Is there a gap in a four-state chain with the moves 01 ↔ 20, 21 ↔ 30 and 31 ↔ 33?

Each site of an infinite chain has the states |0⟩, |1⟩, |2⟩, |3⟩, and H = Σhᵢ, where hᵢ acts on 2 consecutive sites as 2P₁ + P₂ + 3P₃ + P₄, with orthogonal projectors on
P₁: |01⟩ − 2|20⟩
P₂: 3|21⟩ − |30⟩
P₃: 2|31⟩ − |33⟩
P₄: |11⟩
Bound Δ, the infimum of the positive spectrum over all finite defects and domain walls between zero-energy states.

All bounds are rounded outwards (lower ones down, upper ones up). The percentage width comes from the printed bounds.

Up to period 3, the repeating patterns on which no term acts are 0, 2, 23 and 223.

Upper bounds. H maps a finite defect in such patterns only to other shapes and positions of it, and any positive level among these is at least Δ. A search of hundreds of defects for low levels gave these examples:
- …000 32 000…, …000 301 000… and …000 211 000… form a closed class, which stays in place. On it 10H = [[16,−8,0], [−8,5,−3], [0,−3,19]]. Here the lowest level is at most 0.04106, a root of 50x³ − 200x² + 203x − 8.
- …000 311 222…, …000 331 222…, …000 333 222… and …000 313 222… form a closed class, which stays in place. On it 5H = [[17,−6,0,0], [−6,15,−6,0], [0,−6,6,−6], [0,0,−6,12]]. Here the lowest level is at most 0.02740, a root of 125x⁴ − 1250x³ + 3975x² − 4050x + 108.
- …000 311 000…, …000 331 000…, …000 333 000…, …000 313 000…, …000 3321 000… and …000 3121 000… form a closed class, which stays in place. On it 10H = [[34,−12,0,0,0,0], [−12,30,−12,0,0,0], [0,−12,13,−12,−3,0], [0,0,−12,25,0,−3], [0,0,−3,0,15,−12], [0,0,0,−3,−12,33]]. Here the lowest level is at most 0.0250144.

On 3 sites, h₁+h₂ splits the strings on which it acts into connected classes:
001 020 (and 4 more with this spectrum): [[2,−4], [−4,8]]/5, eigenvalues 0, 2
011 201 220: [[7,−4,0], [−4,10,−4], [0,−4,8]]/5, characteristic polynomial 25x³ − 125x² + 174x − 64, eigenvalues 0.585, 1.50, 2.91
021 030 (and 5 more with this spectrum): [[9,−3], [−3,1]]/10, eigenvalues 0, 1
031 033 (and 3 more with this spectrum): [[12,−6], [−6,3]]/5, eigenvalues 0, 3
110 (and 2 more with this spectrum): 1
111: 2
211 301 320: [[19,−3,0], [−3,5,−8], [0,−8,16]]/10, characteristic polynomial 50x³ − 200x² + 203x − 8, eigenvalues 0.0411, 1.84, 2.12
310 321 330: [[24,0,−12], [0,9,−3], [−12,−3,7]]/10, characteristic polynomial x(50x² − 200x + 147), eigenvalues 0, (20 − √106)/10, (20 + √106)/10
311 313 331 333: [[17,0,−6,0], [0,12,0,−6], [−6,0,15,−6], [0,−6,−6,6]]/5, characteristic polynomial 125x⁴ − 1250x³ + 3975x² − 4050x + 108, eigenvalues 0.0274, 2.12, 3.20, 4.66

Lower bounds. Let εₘ be the least nonzero level of m consecutive terms with open ends. Terms more than 1 apart commute, so their products are ≥ 0, and ‖h‖ ≤ 3. Squaring the block and adding its translates, as Knabe did, then gives Δ ≥ (mεₘ − 3)/(m − 1), which no length below makes positive. More flexibly, a semidefinite program makes Σᵢⱼhᵢhⱼ/(m − |i − j|) − γΣhᵢ/m + Y⊗1 − 1⊗Y ≥ 0 on the block, where Y acts on the excited states of m − 1 terms, within each class of strings that they connect. Over all translates Y cancels and only distant products are missing, so H² ≥ γH and Δ ≥ γ.
m | largest matrix | εₘ ≥ | in the class of | unknowns in Y | γ | seconds
2 | 4 | 0.0273 | 311 | 4 | fails (≈ −0.84) | 0.04
3 | 8 | 0.0250 | 3110 | 44 | none | 0.1
4 | 16 | 0.0250 | 03110 | 317 | 0.0250143 | 2
5 | 32 | 0.0250 | 003110 | – | not run | 0.4

What mattered at m = 4. Each version of that inequality is limited by a worst block state (uncertified), whose products at distance 0, 1, … add up to about the best γ, in units of its energy. With Y = 0 it has 17, 50, 33, <1% of its energy on successive terms (averaged over degenerate states), whereas Y forces equal shares.
version | % of its energy in the leading parts of h | products by distance | γ
Y = 0 | P₄: 59, P₃: 41, the rest: <1 | 1.817, −2.359, 0.001, ≈0 | none
no products beyond distance 1 | P₄: 59, P₃: 41 | 1.813, −1.904 | none
full | P₄: 68, P₃: 32, the rest: <1 | 1.6391, −1.6143, 0.0002, ≈0 | 0.0250143

So 0.0250143 ≤ Δ ≤ 0.0250144, a width of under 0.001% of the upper bound.